Temple's inequality by Wick ordering in two dimensions

(a) A particle in two dimensions has H = −∇² + V with V = x⁴/4 + y⁴/10 + x²y/5 + 4x² + 4y² (ħ²/2m = 1). E₀ is its lowest energy. Enclose E₀ from the mean and variance of H in a Gaussian.
(b) As in (a), with V = x⁴/4 + y⁴/10 + x²y/2 + 4x² + 4y².
(c) As in (a), with V = x⁴/4 + y⁴/10 + x²y + 4x² + 4y².

Bounds are rounded outwards (lower ones down, upper ones up), and energy variances are rounded up. Gaps and percentages come from the rounded numbers as printed.

(a) The ground state is unchanged by every reversal of coordinates that keeps V; let E₁ be the next such level. With V₀ = 4x² + 4y²,
  V − V₀ = (1/4)(x² + 2y/5)² + (1/10)(y² − 5/3)² + 22y²/75 − 5/18
V₀'s first such excited state is the one that grows as y times its Gaussian, at 2 + 2 + 4 = 8, so E₁ ≥ 8 − 5/18 > 77/10 = ρ. If E₁ ≥ ρ, then (H − E₀)(H − ρ) ≥ 0, so a state of mean energy η < ρ and variance σ² gives Temple's bounds η − σ²/(ρ − η) ≤ E₀ ≤ η.

If a Gaussian φ² gives x the variance α, the Wick powers :x²: = x² − α, :x³: = x³ − 3αx and :x⁴: = x⁴ − 6αx² + 3α² are orthogonal, with ⟨(:xⁿ:)²⟩ = n!αⁿ. Mixed powers are their products. In them, the constant term of Hφ/φ is η and the rest gives σ².

Take φ = e^(−x² − y²), with variances (1/4, 1/4). Then
  Hφ/φ = x⁴/4 + y⁴/10 + x²y/5 + 4
    = (1/4):x⁴: + (1/10):y⁴: + (1/5):x²y: + (3/8):x²: + (3/20):y²: + (1/20):y: + 1301/320
  σ² = (1/4)²(3/32) + (1/10)²(3/32) + (1/5)²(1/32) + (3/8)²(1/8) + (3/20)²(1/8) + (1/20)²(1/4) ≤ 0.0291
with 60% of that from :x²:. So η = 1301/320 and E₀ ≥ 1301/320 − 0.0291/(77/10 − 1301/320) > 4.0576.

So 4.0576 ≤ E₀ ≤ 4.0657, a gap of 0.20% of the zero-point energy. Numerically (uncertified) E₀ ≈ 4.06271. On the same scale the lower bound misses it by 0.13%, and the upper by 0.074%.

(b) With V₀ = 4x² + 4y²,
  V − V₀ = (1/4)(x² + y)² + (1/10)(y² − 5/3)² + y²/12 − 5/18
V₀'s first such excited state is the one that grows as y times its Gaussian, at 2 + 2 + 4 = 8, so E₁ ≥ 8 − 5/18 > 77/10 = ρ.

Take φ = e^(−x² − y²), with variances (1/4, 1/4). Then
  Hφ/φ = x⁴/4 + y⁴/10 + x²y/2 + 4
    = (1/4):x⁴: + (1/10):y⁴: + (1/2):x²y: + (3/8):x²: + (3/20):y²: + (1/8):y: + 1301/320
  σ² = (1/4)²(3/32) + (1/10)²(3/32) + (1/2)²(1/32) + (3/8)²(1/8) + (3/20)²(1/8) + (1/8)²(1/4) ≤ 0.039
with 45% of that from :x²:. So η = 1301/320 and E₀ ≥ 1301/320 − 0.039/(77/10 − 1301/320) > 4.0548.

Take φ = e^(−21x²/20 − y²), with variances (5/21, 1/4). Then
  Hφ/φ = x⁴/4 + y⁴/10 + x²y/2 − 41x²/100 + 41/10
    = (1/4):x⁴: + (1/10):y⁴: + (1/2):x²y: − (37/700):x²: + (3/20):y²: + (5/42):y: + 31859/7840
  σ² = (1/4)²(5000/64827) + (1/10)²(3/32) + (1/2)²(25/882) + (37/700)²(50/441) + (3/20)²(1/8) + (5/42)²(1/4) ≤ 0.0196
with 36% of that from :x²y:. So η = 31859/7840 and E₀ ≥ 31859/7840 − 0.0196/(77/10 − 31859/7840) > 4.0582.

So 4.0582 ≤ E₀ ≤ 4.0637, a gap of 0.14% of the zero-point energy. Numerically (uncertified) E₀ ≈ 4.06152. On the same scale the lower bounds 4.0548 and 4.0582 miss it by 0.17% and 0.082%, and the upper bounds 4.0657 and 4.0637 by 0.10% and 0.054%.

(c) With V₀ = 9x²/4 + 4y²,
  V − V₀ = (1/4)(x² − y²/2)² + 3y⁴/80 + (1/4)(xy + 2x)² + 3x²/4
V₀'s first such excited state is the one that grows as y times its Gaussian, at 3/2 + 2 + 4 = 15/2, so E₁ ≥ 15/2 = ρ.

Take φ = e^(−x² − y²), with variances (1/4, 1/4). Then
  Hφ/φ = x⁴/4 + y⁴/10 + x²y + 4
    = (1/4):x⁴: + (1/10):y⁴: + :x²y: + (3/8):x²: + (3/20):y²: + (1/4):y: + 1301/320
  σ² = (1/4)²(3/32) + (1/10)²(3/32) + (1/32) + (3/8)²(1/8) + (3/20)²(1/8) + (1/4)²(1/4) ≤ 0.0741
with 42% of that from :x²y:. So η = 1301/320 and E₀ ≥ 1301/320 − 0.0741/(15/2 − 1301/320) > 4.0440.

Take φ = e^(−21x²/20 − 21y²/20), with variances (5/21, 5/21). Then
  Hφ/φ = x⁴/4 + y⁴/10 + x²y − 41x²/100 − 41y²/100 + 21/5
    = (1/4):x⁴: + (1/10):y⁴: + :x²y: − (37/700):x²: − (187/700):y²: + (5/21):y: + 569/140
  σ² = (1/4)²(5000/64827) + (1/10)²(5000/64827) + (250/9261) + (37/700)²(50/441) + (187/700)²(50/441) + (5/21)²(5/21) ≤ 0.0545
with 50% of that from :x²y:. So η = 569/140 and E₀ ≥ 569/140 − 0.0545/(15/2 − 569/140) > 4.0484.

So 4.0484 ≤ E₀ ≤ 4.0643, a gap of 0.39% of the zero-point energy. Numerically (uncertified) E₀ ≈ 4.05724. On the same scale the lower bounds 4.0440 and 4.0484 miss it by 0.33% and 0.22%, and the upper bounds 4.0657 and 4.0643 by 0.21% and 0.17%.